Weighted Anderson clusters for a spin-(½, 1, ½, 1) Heisenberg strip with four sites and one pentagon per cell

Each cell n ∈ ℤ has spins aₙ, bₙ, cₙ and dₙ of lengths ½, 1, ½ and 1 (ħ = 1), and

H = Σₙ [aₙ·bₙ + dₙ·aₙ₊₁ + aₙ·aₙ₊₁ + bₙ·cₙ + cₙ·dₙ].

Bound the ground-state energy per cell, e, by sharing each coupling among its copies in a finite cluster, equally and then optimally.

Gaps come from the printed, rounded bounds.

If the translates of K add up to H, then e is at least K's lowest level. All bounds are verified and rounded outwards. On the consecutive sites a₁, b₁, c₁, d₁, a₂ (written a₁…a₂), equal shares give

K = a₁·b₁ + d₁·a₂ + a₁·a₂ + b₁·c₁ + c₁·d₁.

The sectors of K begin at −3.3424 for total spin ½ (6 multiplets), −2.464 for 3/2 (7), −0.457 for 5/2 (4) and 2.25 for 7/2 (1). The lowest is a root of 64λ³ + 272λ² + 140λ − 181. So e ≥ −3.343.

On a₁…b₂, equal shares give

K = (1/2) (a₁·b₁ + a₂·b₂) + d₁·a₂ + a₁·a₂ + b₁·c₁ + c₁·d₁.

The sectors of K begin at −2.849 for total spin ½ (13 multiplets), −3.027 for 3/2 (17), −2.701 for 5/2 (12), −0.511 for 7/2 (5) and 2.25 for 9/2 (1). So e ≥ −3.027.

The lowest multiplet has ⟨a₁·b₁⟩ = −0.95 and ⟨a₂·b₂⟩ = −0.56. To first order, moving part of a positive coupling to a copy with a higher mean raises the level. Optimizing and rounding gives

K = 0.25 a₁·b₁ + 0.75 a₂·b₂ + d₁·a₂ + a₁·a₂ + b₁·c₁ + c₁·d₁.

The sectors of K begin at −2.721 for total spin ½, −2.958 for 3/2, −2.937 for 5/2, −0.646 for 7/2 and 2.25 for 9/2. So e ≥ −2.958. This cluster's −2.956 in the table below uses the shares before rounding.

Matrix-product states of bond dimension χ give e ≤ −2.815 (χ = 2), −2.836 (χ = 4) and −2.854 (χ = 8 to 48). For 10 of the 18 clusters tried, picked by their results, the table has the lower bound with equal shares, that level's total spin, and the bound with optimized shares. A gap is the distance to −2.854 as a fraction of |e| ≈ 2.854.

cluster | spins | states | equal shares | total spin | gap | optimized | gap | time
a₁…a₂ | 5 | 72 | −3.343 | ½ | 17% | −3.343 | 17% | 0.01 s
a₁…b₂ | 6 | 216 | −3.027 | 3/2 | 6.1% | −2.956 | 3.6% | 0.03 s
d₁…b₃ | 7 | 648 | −2.942 | 3/2 | 3.1% | −2.906 | 1.8% | 0.05 s
a₁…d₂ | 8 | 1296 | −3.106 | 2 | 8.8% | −2.954 | 3.5% | 0.1 s
b₁…a₃ | 8 | 1296 | −3.106 | 2 | 8.8% | −2.954 | 3.5% | 0.1 s
c₁…b₃ | 8 | 1296 | −3.126 | 2 | 9.5% | −2.906 | 1.8% | 0.1 s
d₁…c₃ | 8 | 1296 | −3.126 | 2 | 9.5% | −2.906 | 1.8% | 0.1 s
a₁…a₃ | 9 | 2592 | −3.102 | 3/2 | 8.7% | −2.893 | 1.4% | 0.2 s
a₁…b₃ | 10 | 7776 | −2.966 | 5/2 | 3.9% | −2.875 | 0.74% | 0.5 s
a₁…c₃ | 11 | 15552 | −3.076 | 2 | 7.8% | −2.875 | 0.74% | 1 s

So −2.875 ≤ e ≤ −2.854. The lower bound comes from the row a₁…c₃, whose shares are listed below. The cluster a₁…d₂, which cuts d₀·a₁, a₀·a₁ on the left and d₂·a₃, a₂·a₃ on the right, leaves an optimized gap of 0.100, which is 1.9 times the 0.052 of c₁…b₃, which cuts a₁·a₂, b₁·c₁ on the left and a₃·a₄, b₃·c₃ on the right.

On a₁…c₃, the rounded shares below, listed from left to right, prove e ≥ −2.875. At the optimum, some state of the lowest level gives all copies of a term one mean. The means are uncertified.

term | copies' means at equal shares | new shares | common mean at the optimum | trial state
aₙ·bₙ | −0.96, −0.52, −0.58 | 0.08, 0.68, 0.24 | −0.699 | −0.709
dₙ·aₙ₊₁ | −0.82, −0.80 | 0.66, 0.34 | −0.705 | −0.709
aₙ·aₙ₊₁ | −0.09, −0.07 | 0.37, 0.63 | −0.066 | −0.018
bₙ·cₙ | −0.48, −0.55, −0.98 | 0.45, 0.55, 0 | −0.705 | −0.710
cₙ·dₙ | −0.83, −0.84 | 0.48, 0.52 | −0.700 | −0.710

With coupling J on cₙ·dₙ, the cluster a₁…b₂ has these rounded best shares. The upper bounds use χ ≤ 16.

J | equal-share bound | shares of aₙ·bₙ | e ≥ | e ≤
0.25 | −2.779 | 0.12, 0.88 | −2.699 | −2.525
0.5 | −2.802 | 0.2, 0.8 | −2.723 | −2.562
1.5 | −3.406 | 0.25, 0.75 | −3.339 | −3.247
2 | −3.844 | 0.25, 0.75 | −3.779 | −3.687